Ten strictly correlated electrons in a dome-shaped dot with an exponential core

In the continuous plane, ten electrons have a density ρ that is the sum of a part ∝ exp(−2r), holding 2, and a part ∝ (1 − r²/36)³ for r < 6, holding 8. Pairs at distance d repel with w = 1/d. V is the least mean repulsion of any plan, a joint distribution of the 10 positions with density ρ.

Bounds on V are rounded outwards (lower ones down, upper ones up), and percentages come from the printed numbers unless stated otherwise.

A first bound uses only ∫r²ρ = 2·1.5 + 8·7.2 = 60.6. As Σ_{i<j} d² = 10Σ|r_i|² − |Σr_i|², the mean d² of the 45 pairs is at most (2/9)·60.6 ≈ 13.5, and since w is falling and convex in d², V is at least 45 times w at that d²: V ≥ 12.2.

Upper bounds. The mean number N(r) within r is 1, 2, … at r = 0.604, 0.985, 1.35, 1.71, 2.06, 2.43, 2.82, 3.26, 3.83. Cut ρ into 2000 thin annuli of equal weight, deal them into 200 equally likely configurations, optimize each one's angles and rotate it at random. Placing electrons at N(r) = t, 1 + t, 2 + t, … for 0 < t < 1 gives V ≤ 16.4957, the zigzag t, 2 − t, 2 + t, 4 − t, 4 + t, … gives 16.4086, and annealing the deal gives 16.3961 (7 s).

Lower bounds. Suppose w ≥ g = u(r) + u(r′) + Σ_{l≤L} K_l(r, r′) cos lθ at all radii and mutual angles θ, where each kernel K_l is positive semidefinite. Summed over all pairs and self-pairs, its term is a sum of squared multipole moments, which average at least those of ρ (zero for l > 0). So V ≥ 9∫ρu + ½∬ρρK₀ − ½Σ∫ρK_l(r, r). A semidefinite program finds g in 18 radial splines, and interval arithmetic checks it everywhere, lowering it slightly where needed. Gaps to the best plan are relative to its repulsion:
L | unknowns | V ≥ | gap | time | g at r = r′ = 2.1
0 | 171 | 12.5069 | 24% | 5 s | 0.238
1 | 342 | 15.3351 | 6.5% | 6 s | 0.333 + 0.128 cos θ
2 | 513 | 16.1167 | 1.7% | 7 s | 0.387 + 0.206 cos θ + 0.057 cos 2θ
3 | 684 | 16.3389 | 0.35% | 7 s | 0.419 + 0.253 cos θ + 0.090 cos 2θ + 0.025 cos 3θ
4 | 855 | 16.3795 | 0.10% | 9 s | 0.435 + 0.278 cos θ + 0.110 cos 2θ + 0.038 cos 3θ + 0.009 cos 4θ
6 | 1197 | 16.3810 | 0.092% | 12 s | 0.437 + 0.280 cos θ + 0.112 cos 2θ + 0.040 cos 3θ + 0.010 cos 4θ + 0.001 cos 5θ
Terms of g under 0.0005 in size are left out.

So 16.3810 ≤ V ≤ 16.3961. What follows is uncertified. In the best plan, multipole fluctuations account for 5% of the unrounded gap (l = 0), 25% (l = 1), 7% (l = 2), 9% (l = 3) and 4% (l = 4). The rest is any other l, w − g on the plan's pairs, and discretization.

The bound's derivative approximates the Kantorovich potential v = δV/δρ; a trap −v would balance the repulsion. The last three columns are averages over the best plan, for an electron at r and for the count within r:
r | N(r) | ρ | v − v(4.7) | r² × outward force | distance to nearest neighbour | count's variance
0.23 | 0.20 | 1.1 | 3.56 | 0.03 | 1.2 | 0.16
0.44 | 0.61 | 0.81 | 3.42 | 0.16 | 1.2 | 0.24
0.83 | 1.58 | 0.51 | 3.03 | 0.78 | 1.2 | 0.24
1.2 | 2.59 | 0.37 | 2.61 | 1.61 | 1.3 | 0.26
1.5 | 3.42 | 0.30 | 2.28 | 2.41 | 1.5 | 0.27
1.9 | 4.54 | 0.23 | 1.87 | 3.69 | 1.6 | 0.60
2.2 | 5.38 | 0.20 | 1.57 | 4.53 | 1.9 | 0.41
2.6 | 6.45 | 0.16 | 1.22 | 5.50 | 2.0 | 0.32
3 | 7.43 | 0.12 | 0.912 | 6.38 | 2.2 | 0.49
3.5 | 8.47 | 0.082 | 0.582 | 7.40 | 2.4 | 0.32
4.1 | 9.35 | 0.043 | 0.259 | 8.15 | 2.8 | 0.23
4.7 | 9.82 | 0.016 | 0 | 8.62 | 3.1 | 0.15

How closely the rounded series for g follow w at r = r′ = 2.1 (rounded and not yet lowered, they can slightly exceed it):
θ | w | L = 1 | L = 2 | L = 4 | L = 6
15° | 1.824 | 0.457 | 0.635 | 0.830 | 0.838
30° | 0.920 | 0.444 | 0.594 | 0.726 | 0.730
45° | 0.622 | 0.424 | 0.533 | 0.596 | 0.596
60° | 0.476 | 0.397 | 0.462 | 0.477 | 0.477
75° | 0.391 | 0.366 | 0.391 | 0.389 | 0.390
90° | 0.337 | 0.333 | 0.330 | 0.334 | 0.335
105° | 0.300 | 0.300 | 0.284 | 0.299 | 0.300
120° | 0.275 | 0.269 | 0.256 | 0.275 | 0.276
150° | 0.246 | 0.222 | 0.237 | 0.245 | 0.246
180° | 0.238 | 0.205 | 0.238 | 0.238 | 0.238

Each program's dual is a relaxed pair distribution. In any plan 10 + 2⟨Σ_{i<j} cos lθ⟩ is a mean square, but these distributions need to keep it nonnegative only for l ≤ L:
l | L = 1 | L = 2 | L = 4 | L = 6 | plan
1 | 0.2 | 0.2 | 0.3 | 0.3 | 0.2
2 | −72 | 1.5 | 0.5 | 0.5 | 0.3
3 | 33 | −60 | 4 | 4 | 2.2
4 | 80 | 41 | 6 | 6 | 6
5 | −24 | 11 | −6 | 1.1 | 2.4
6 | −41 | 56 | 44 | 39 | 34

Some of the plan's configurations, as radii and angles from the outermost, with their repulsion before rounding:
3.9 at 0°, 3.8 at 137°, 3.2 at 282°, 3.1 at 213°, 1.8 at 97°, 1.8 at 38°, 1.4 at 328°, 1.4 at 167°, 1.1 at 248°, 0.16 at 65°: repulsion 16.3
4.1 at 0°, 3.7 at 149°, 3.0 at 281°, 2.8 at 218°, 2.0 at 99°, 1.9 at 40°, 1.5 at 332°, 1.2 at 166°, 0.87 at 253°, 0.29 at 62°: repulsion 16.4
4.5 at 0°, 3.4 at 155°, 3.1 at 278°, 2.5 at 216°, 2.2 at 99°, 2.0 at 41°, 1.7 at 331°, 1.0 at 161°, 0.81 at 258°, 0.39 at 48°: repulsion 16.4
4.8 at 0°, 3.3 at 164°, 2.9 at 286°, 2.4 at 225°, 2.3 at 51°, 2.1 at 109°, 1.7 at 345°, 0.96 at 172°, 0.76 at 272°, 0.48 at 56°: repulsion 16.4
4.0 at 0°, 3.7 at 179°, 2.7 at 293°, 2.6 at 113°, 2.2 at 55°, 2.2 at 234°, 1.4 at 348°, 1.3 at 168°, 0.56 at 265°, 0.56 at 78°: repulsion 16.5